Electron capture from He⁺ (n = 3) into N⁶⁺ (n = 8)

An electron in ℝ³ has H = −½Δ − 7/r_A − 2/r_B in atomic units, with A and B fixed R apart. In ξ = (r_A+r_B)/R and η = (r_B−r_A)/R, the level 9kσ of NHe⁸⁺ has axial angular momentum m = 0, one node in ξ and 7 nodes in η, and 10lσ has one more in η (the names are those of the united atom). How close do their energies E come for 20 ≤ R ≤ 32?

Bounds are rounded outwards (lower ones down, upper ones up). Percentages and the tables' bounds on the gap come from the printed numbers.

A's n = 8 parabolic state with n₁ = 1, n₂ = 6 has E ≈ −49/128 − 2/R − 120/(7R²) − 5568/(49R³), and B's n = 3 state with n₂ = 1 has E ≈ −2/9 − 7/R + 63/R³. To order 1/R these uncertified curves meet at 5/(185/1152) = 31.1, and with all their terms at 25.2. Their combinations have 6 + 1 = 7 or 8 nodes in η.

With E = −2p²/R², 2r_Ar_B(H−E) is the sum of X = −∂(ξ²−1)∂ + p²(ξ²−1) − 9Rξ on ξ > 1 and Y = −∂(1−η²)∂ + p²(1−η²) − 5Rη on |η| < 1. Both levels use X's second eigenvalue α, with Y's eighth or ninth β. Those never coincide, so 9kσ and 10lσ can't cross. As α + β grows with p and vanishes at a level, the level is above a trial energy exactly when α + β > 0 there. On Laguerre and Legendre series, X and Y are diagonal plus a sum of squares. Dropping the squares beyond a cut gives exact floors under α and β, and zeroing the coefficients beyond it gives ceilings.
At R = 26.4 and p = 13.1, 9kσ has α ≤ −184.1 and β ≤ 183.2, so α + β ≤ −0.9, and 10lσ has α ≥ −184.2 and β ≥ 185.3, so α + β ≥ 1.1. In Y, 171.6(1−η²) − 132.0η crests at η = −0.38 with the value 197.0, 13.8 above 9kσ's β ≈ 183.2, so the electron has to tunnel from B to A.

At 26.4, cuts at N Laguerre and L Legendre terms give:
N | L | 9kσ | 10lσ | apart by at least | time
3 | 14 | [−0.759, −0.488] | [−0.753, −0.446] | overlap | 10 ms
3 | 16 | [−0.618, −0.489] | [−0.609, −0.469] | overlap | 10 ms
4 | 18 | [−0.510, −0.492] | [−0.491, −0.484] | 0.001 | 10 ms
4 | 20 | [−0.4983, −0.4946] | [−0.4895, −0.4877] | 0.0051 | 10 ms
4 | 23 | [−0.49565, −0.49521] | [−0.48864, −0.48803] | 0.00657 | 10 ms
5 | 23 | [−0.49529, −0.49524] | [−0.48811, −0.48808] | 0.00713 | 10 ms

From 20 to 32 the two trade places. The last column has each one's probability (uncertified) of being on B's side of the crest in Y's potential.
R | 9kσ | 10lσ | gap ≤ | on B
20 | [−0.583, −0.582] | [−0.535, −0.534] | 0.049 | 0.74, 0.29
23 | [−0.536, −0.535] | [−0.514, −0.513] | 0.023 | 0.72, 0.28
25.5 | [−0.5038, −0.5037] | [−0.4952, −0.4951] | 0.0087 | 0.50, 0.49
26.4 | [−0.495255, −0.495254] | [−0.488086, −0.488085] | 0.00717 | 0.24, 0.74
27.5 | [−0.4875, −0.4874] | [−0.4784, −0.4783] | 0.0092 | 0.05, 0.93
30 | [−0.475, −0.474] | [−0.457, −0.456] | 0.019 | <0.01, 0.99
32 | [−0.467, −0.466] | [−0.442, −0.441] | 0.026 | <0.01, >0.99

A table says nothing between its rows, but the product RE falls as R grows, by the virial theorem. So on a stretch [x, y] the gap is at least (y × 10lσ's floor at y − x × 9kσ's ceiling at x)/y. For instance,
on [30.6, 32], (30.6×0.472 − 32×0.442)/32 ≥ 0.00935;
on [29.6, 30.6], (29.6×0.476 − 30.6×0.453)/30.6 ≥ 0.00744;
on [28.81, 29.6], (28.81×0.48 − 29.6×0.46)/29.6 ≥ 0.00718;
on [26.44, 26.6], (26.44×0.4949 − 26.6×0.4864)/26.6 ≥ 0.00552;
on [26.28, 26.44], (26.28×0.4962 − 26.44×0.4878)/26.44 ≥ 0.00539;
on [26.11, 26.28], (26.11×0.4977 − 26.28×0.4891)/26.28 ≥ 0.00538;
on [22, 23.26], (22×0.549 − 23.26×0.512)/23.26 ≥ 0.00726;
on [20, 22], (20×0.582 − 22×0.521)/22 ≥ 0.00809.
22 stretches prove a gap of at least 0.00500, 40 stretches (0.6 s) prove 0.00650, and 92 stretches (1.4 s) prove 0.00705. So the least gap is in [0.00705, 0.00717], which fixes it to 1.7%; its top end is 3.2% of He⁺'s n = 3 binding energy.

The slopes of the two series differ by 5/R² − 34.3/R³ − 530/R⁴ = 0.00422 at R = 26.4. With that, Landau–Zener theory (no bound) gives even odds of capture in one passage at the radial speed π(0.00717)²/(2 ln 2 × 0.00422) = 0.028.